Completing the square for He₃H⁶⁺ as a trigonal pyramid

Nuclei 1–3 (charge 2) are at height z = 0, 0.9 from the z axis, at azimuths 0°, 120° and 240°; nucleus 4 (charge 1) is at (0,0,1.8). They are held fixed. An electron in ℝ³, at distances r₁, …, r₄ from them, has H = −½Δ − 2/r₁ − 2/r₂ − 2/r₃ − 1/r₄ in atomic units. We bound its ground energy E from below by an inequality that holds point by point.

Bounds are rounded outwards (lower ones down, upper ones up). Gaps, and the percentages of them closed, come from the printed numbers.

For any real vector field F, ‖∇ψ + Fψ‖² ≥ 0 shows that E is at least the infimum of W = V + ½div F − ½|F|², V being H's potential. With unit vectors uᵢ pointing away from the nuclei, div uᵢ = 2/rᵢ. So F = 2u₁ + 2u₂ + 2u₃ + u₄ cancels V exactly, but reaches |F| = 7 far away and proves only E ≥ −24.5.

The point group C₃v makes the sites within {1–3} equivalent. The distances are
site | to 1 | to 2 | to 3 | to 4
1 | 0 | 1.56 | 1.56 | 2.01
4 | 2.01 | 2.01 | 2.01 | 0

Keep those cusps but let F = Σ fᵢuᵢ weaken with tᵢ = rᵢ/(rᵢ + 1.5). Then V + ½div F = Σ [(fᵢ − Zᵢ)/rᵢ + ½uᵢ·∇fᵢ], Zᵢ being the charges. Tuning the coefficients, and then searching among round ones nearby, gives
f₁ = 2 − 4.1t₁ − 4.5t₁² + 3.2t₁(t₂+t₃) + 2t₁t₄,
f₄ = 1 + 0.5t₄ − 3.5t₄² − 0.1t₄(t₁+t₂+t₃),
and the others by symmetry. Far away every t is 1, so Σ fᵢ = 3×1.8 + (−2.3) = 3.1 and W = −4.805. At some nearer points, in floating point, with W from the two rounded columns before it:
point | all tᵢ | all fᵢ | V + ½div F | ½F² | W
centroid | 0.40 0.40 0.40 0.47 | 1.04 1.04 1.04 0.39 | −5.360 | 0.502 | −5.862
midway 1–2 | 0.34 0.34 0.47 0.55 | 1.34 1.34 0.61 0.14 | −5.181 | 0.216 | −5.397
midway 1–4 | 0.40 0.50 0.50 0.40 | 1.23 0.67 0.67 0.58 | −4.387 | 1.108 | −5.495
1.5 beyond 1, seen from the centroid | 0.50 0.66 0.66 0.69 | 1.62 0.70 0.70 −0.45 | −1.695 | 3.281 | −4.976
1.5 beyond 4, seen from the centroid | 0.70 0.70 0.70 0.50 | 0.76 0.76 0.76 0.27 | −1.593 | 3.074 | −4.667
At a nucleus W stays finite, but can depend on the direction of approach: −5.56 ± 0.36 at 1 and −3.57 ± 0.29 at 4. The lowest value that a search finds is −5.987, at the distances 0.49, 1.9, 1.6, 1.8 from the nuclei. Points prove nothing between them, so interval arithmetic covers space, up to symmetry, with about 40000 boxes, and proves W ≥ −5.99 in all of them and beyond. Hence E ≥ −5.99.

W is concave in the coefficients, so tuning them is a convex problem. The proved floors below come from unrounded coefficients, tuned with a penalty on their size and a margin far away to spare boxes; the last column is the optimum without those, on sample points and uncertified. If ten million boxes give no proof, the penalty is raised, and the table counts only the last try. Gaps are measured from the top of −5.7007 ≤ E ≤ −5.6927, which 17 Sturmian shells give in 5.4 s.
terms in fᵢ | coefficients | E ≥ | gap/(−E) | boxes | time | optimum
tᵢ | 2 | −9.96 | 75% | 1000 | 1.2 s | −9.85
up to tᵢ² | 4 | −9.19 | 61% | 2000 | 0.9 s | −9.08
up to tᵢ⁴ | 8 | −6.56 | 15% | 30000 | 0.7 s | −6.51
up to tᵢ², tᵢtⱼ | 7 | −5.97 | 4.9% | 40000 | 1.2 s | −5.96
up to tᵢ³, tᵢtⱼ | 9 | −5.95 | 4.5% | 50000 | 1.6 s | −5.94
up to tᵢ⁴, tᵢtⱼ, tᵢ²tⱼ, tᵢtⱼ² | 17 | −5.83 | 2.4% | 200000 | 3.3 s | −5.81

From the optimum −9.08, two more powers of tᵢ close 76% of the gap, and the products tᵢtⱼ instead close 92%. In the second row, 86% of the optimum's Lagrange multipliers sit within 0.075 of {1–3}, where W swings over −7.65 ± 1.44 with the direction. With the products that swing is ± 0.40. Leaving out one product and its symmetric partners lowers the optimum −5.96 to −6.91 for t₁t₂ (1.56 apart) and −6.17 for t₁t₄ (2.01 apart).